Density-matrix bounds for HCN⁺ as the C–N bond stretches, (7e, 8o)

The model geometry is linear, with these bond lengths in Å: C–N 1.21; C–H 1.11. From there C–N is set to r = 1, 1.21, 1.5, 1.8, 2.1, 2.4 and 3 Å, the pieces moving rigidly. At each point H is the Coulomb Hamiltonian of 7 electrons in the 8 natural orbitals of a ²B₂ CASSCF/def2-SVP solution, with 3 inner orbitals (3 a₁) kept full. This finite model is defined by its integrals in double precision, and its lower bounds say nothing about the continuum.

Orbitals at 1.21 Å (C2v labels; main atomic weights):
1 (a₁): σ(C–N); N 2p 60%, C 2p 18%
2 (a₁): σ(C–H); H 1s 34%, C 2p 32%, C 2s 32%
3 (b₁): π(C–N); N 2p 54%, C 2p 45%
4 (b₂): π(C–N); N 2p 58%, C 2p 41%
5 (b₁): π*(C–N); C 2p 54%, N 2p 44%
6 (b₂): π*(C–N); C 2p 57%, N 2p 40%
7 (a₁): σ*(C–N, C–H); C 2s 45%, H 1s 24%
8 (a₁): σ*(C–N, C–H); C 2p 37%, H 1s 37%

E(r) is H's lowest doublet eigenvalue, in millihartree (mEh) from −92.350 hartree. The correlation energy will mean its depth below Φ, the high-spin determinant of these orbitals with most weight in that state. How do the lower bounds hold up along this path, and what do they prove about its shape?

Energy bounds are rounded outwards (lower ones down, upper ones up). The gaps and percentages that follow come from the printed numbers.

⟨H⟩ is linear in the one- and two-electron density matrices (the moments), so its minimum under conditions that every state obeys is a lower bound, here certified in interval arithmetic. The minimizing moments are called the optimum. With annihilators a, occupations n = a†a and their total N, ⟨B†B⟩ ≥ 0 for any linear combination B of monomials aa (D), a†a† (Q) or a†a (G). For aaa (T1) or a†aa (T2), the three-electron terms cancel in ⟨B†B + BB†⟩ ≥ 0. With S_z = S = 1/2, the sum rules are ⟨X(N↑ − 4)⟩ = ⟨X(N↓ − 3)⟩ = ⟨XS₊⟩ = 0 for X = 1 or a†a.

Full CI gives the trial state Ψ (²B₂), which is numerically exact, so the gaps below are the lower bounds' own slack.
r | natural occupations | weight of Φ | correlation energy | E ≤
1 Å | 1.99 1.98 1.96 0.99 0.04 0.02 0.02 0.01 | 0.96 | 92.4 | 18.122
1.21 Å | 1.98 1.98 1.92 0.98 0.08 0.03 0.03 0.01 | 0.93 | 125 | −124.495
1.5 Å | 1.97 1.94 1.83 0.96 0.17 0.06 0.05 0.02 | 0.86 | 180 | −57.74
1.8 Å | 1.97 1.88 1.60 0.97 0.40 0.11 0.05 0.02 | 0.70 | 230 | 33.57
2.1 Å | 1.97 1.77 1.31 0.99 0.69 0.22 0.02 0.02 | 0.48 | 289 | 82.81
2.4 Å | 1.97 1.60 1.14 1.00 0.86 0.40 0.02 0.02 | 0.33 | 364 | 108.32
3 Å | 1.97 1.24 1.03 1.00 0.97 0.76 0.02 0.01 | 0.18 | 509 | 127.748
At 2.1 Å, 2.4 Å and 3 Å, Φ is a poor reference. It may lie well above the Hartree–Fock determinant, which would make the relative gaps there look smaller.

Lower bounds, with each gap as a share of the correlation energy:
r | DQ | DQG | DQG+T1 | DQG+T1+T2
1 Å | −469 (527%) | −1.86 (22%) | 9.44 (9.4%) | 17.733 (0.42%)
1.21 Å | −865 (592%) | −149.9 (20%) | −136.09 (9.3%) | −125.535 (0.83%)
1.5 Å | −1249 (662%) | −92.1 (19%) | −76.02 (10%) | −61.23 (1.9%)
1.8 Å | −1517 (674%) | −6.1 (17%) | 10.5 (10%) | 27.71 (2.5%)
2.1 Å | −1761 (638%) | 44.3 (13%) | 58.5 (8.4%) | 76.78 (2.1%)
2.4 Å | −1912 (555%) | 78.1 (8.3%) | 95.29 (3.6%) | 106.24 (0.57%)
3 Å | −2121 (442%) | 99.0 (5.6%) | 114.56 (2.6%) | 125.788 (0.39%)
mean seconds | 0.3 | 0.4 | 0.8 | 6.5

Next is the DQG optimum, uncertified. An eigenvalue is the least value of a condition's mean square over B with coefficients of norm 1 (– if above −10⁻⁵). At 1 Å, 1.21 Å, 1.5 Å, 1.8 Å and 2.1 Å another doublet is so close that the optimum may resemble a mixture of states.
r | DQG gap | largest difference from Ψ's occupations | T1 eigenvalue | T2 eigenvalue | gap closed by T1
1 Å | 19.982 | 0.44 | −0.011 | −0.016 | 57%
1.21 Å | 25.405 | 0.44 | −0.015 | −0.021 | 54%
1.5 Å | 34.36 | 0.37 | −0.026 | −0.032 | 47%
1.8 Å | 39.67 | 0.19 | −0.031 | −0.040 | 42%
2.1 Å | 38.51 | 0.18 | −0.032 | −0.048 | 37%
2.4 Å | 30.22 | 0.10 | −0.046 | −0.061 | 57%
3 Å | 28.748 | 0.14 | −0.060 | −0.082 | 54%

At 1.21 Å, Ψ has the leading weights |22210000⟩ 0.929, |22012000⟩ 0.022, |22101100⟩ 0.016 (digits are occupations of that point's natural orbitals, in order). The DQG optimum violates T1, for example on orbitals 2 [σ(C–H)], 3, 4 [π(C–N)] and 5, 6 [π*(C–N)]. Take B₁ = a₄↑a₃↑a₂↓ and B₂ = a₆↑a₅↑a₂↓ (braces are anticommutators).
rounded mean of | Ψ | DQG
{B₁†, B₁} = n₂↓n₃↑n₄↑ + (1−n₂↓)(1−n₃↑)(1−n₄↑) = 1 − n₂↓ − n₃↑ − n₄↑ + n₂↓n₃↑ + n₂↓n₄↑ + n₃↑n₄↑ | 0.939 | 0.941
{B₂†, B₂} = n₂↓n₅↑n₆↑ + (1−n₂↓)(1−n₅↑)(1−n₆↑) | 0.015 | −0.002
{B₁†, B₂} = [n₂↓ + (1−n₂↓)]a†₃↑a†₄↑a₆↑a₅↑ = a†₃↑a†₄↑a₆↑a₅↑ | −0.072 | −0.076
The last column's −0.002 for B₂ is already impossible, and the cross term makes it worse. For B = B₁ + 8B₂, ⟨B†B + BB†⟩ = 0.941 − 64×0.002 − 16×0.076 = −0.403, against 0.747 in Ψ. Alone, this 2×2 block gives E ≥ −149.7, closing 0.8% of the gap.

That optimum also violates T2, for example on orbitals 2 [σ(C–H)], 3, 4 [π(C–N)] and 5, 6 [π*(C–N)]. Take B₁ = a†₅↑a₄↑a₂↓ and B₂ = a†₃↑a₆↑a₂↓.
rounded mean of | Ψ | DQG
{B₁†, B₁} = n₂↓n₄↑(1−n₅↑) + (1−n₂↓)(1−n₄↑)n₅↑ = n₅↑ + n₂↓n₄↑ − n₂↓n₅↑ − n₄↑n₅↑ | 0.938 | 0.940
{B₂†, B₂} = n₂↓(1−n₃↑)n₆↑ + (1−n₂↓)n₃↑(1−n₆↑) | 0.015 | −0.002
{B₁†, B₂} = −[n₂↓ + (1−n₂↓)]a†₃↑a†₄↑a₆↑a₅↑ = −a†₃↑a†₄↑a₆↑a₅↑ | 0.072 | 0.076
The last column's −0.002 for B₂ is already impossible, and the cross term makes it worse. For B = B₁ − 8B₂, ⟨B†B + BB†⟩ = 0.940 − 64×0.002 − 16×0.076 = −0.404, against 0.746 in Ψ. Alone, this 2×2 block gives E ≥ −149.7, closing 0.8% of the gap.

At 1.8 Å, where the DQG gap is largest in mEh, Ψ has the leading weights |22210000⟩ 0.699, |22012000⟩ 0.122, |22111000⟩ 0.061. The DQG optimum violates T1, for example on orbitals 4 [N 2pπ] and 7 [C 2pπ]. For B = a₇↑a₄↓a₄↑, {B†, B} = n₄↑n₄↓n₇↑ + (1−n₄↑)(1−n₄↓)(1−n₇↑) = 1 − n₄↑ − n₄↓ − n₇↑ + n₄↑n₄↓ + n₄↑n₇↑ + n₄↓n₇↑ has the mean 0.005 in Ψ, but −0.021 in that optimum. Alone, this inequality gives E ≥ −5.8, closing 0.8% of the gap.

That optimum also violates T2, for example on orbitals 3 [π(C–N)], 4 [N 2pπ] and 5 [π*(C–N)]. For B = a†₄↓a₅↑a₃↑, {B†, B} = n₃↑(1−n₄↓)n₅↑ + (1−n₃↑)n₄↓(1−n₅↑) = n₄↓ − n₃↑n₄↓ + n₃↑n₅↑ − n₄↓n₅↑ has the mean 0.013 in Ψ, but −0.019 in that optimum. Alone, this inequality gains next to nothing.

At 3 Å, Ψ has the leading weights |22210000⟩ 0.185, |22012000⟩ 0.164, |21111100⟩ 0.150. The DQG optimum violates T1, for example on orbitals 2 [σ(C–N)] and 6 [σ*(C–N)]. Take B₁ = a₆↑a₂↓a₂↑ and B₂ = a₆↓a₆↑a₂↑.
rounded mean of | Ψ | DQG
{B₁†, B₁} = n₂↑n₂↓n₆↑ + (1−n₂↑)(1−n₂↓)(1−n₆↑) = 1 − n₂↑ − n₂↓ − n₆↑ + n₂↑n₂↓ + n₂↑n₆↑ + n₂↓n₆↑ | 0.001 | 0.058
{B₂†, B₂} = n₂↑n₆↑n₆↓ + (1−n₂↑)(1−n₆↑)(1−n₆↓) | 0.001 | 0.011
{B₁†, B₂} = −[n₂↑n₆↑ − (1−n₂↑)(1−n₆↑)]a†₂↓a₆↓ = (1 − n₂↑ − n₆↑)a†₂↓a₆↓ | 0.000 | 0.061
In the last column the cross term's size exceeds the Cauchy–Schwarz limit √(0.058×0.011) = 0.025. For B = B₁ − B₂, ⟨B†B + BB†⟩ = 0.058 + 0.011 − 2×0.061 = −0.053, against 0.002 in Ψ. Alone, this 2×2 block, the better of two tried, gives E ≥ 99.2, closing 0.7% of the gap.

One point's lower bound and another's upper bound enclose E(3 Å) − E(1.21 Å), which the trial energies put at 252.243.
conditions | at least | at most | width over that
DQG | 99.0 − (−124.495) = 223.495 | 127.748 − (−149.9) = 277.648 | 21%
DQG+T1 | 114.56 − (−124.495) = 239.055 | 127.748 − (−136.09) = 263.838 | 9.8%
DQG+T1+T2 | 125.788 − (−124.495) = 250.283 | 127.748 − (−125.535) = 253.283 | 1.2%
DQG proves that 1.21 Å is the lowest of these points in this orbital space, whereas DQ cannot rule out 1 Å, 1.5 Å, 1.8 Å, 2.1 Å, 2.4 Å or 3 Å.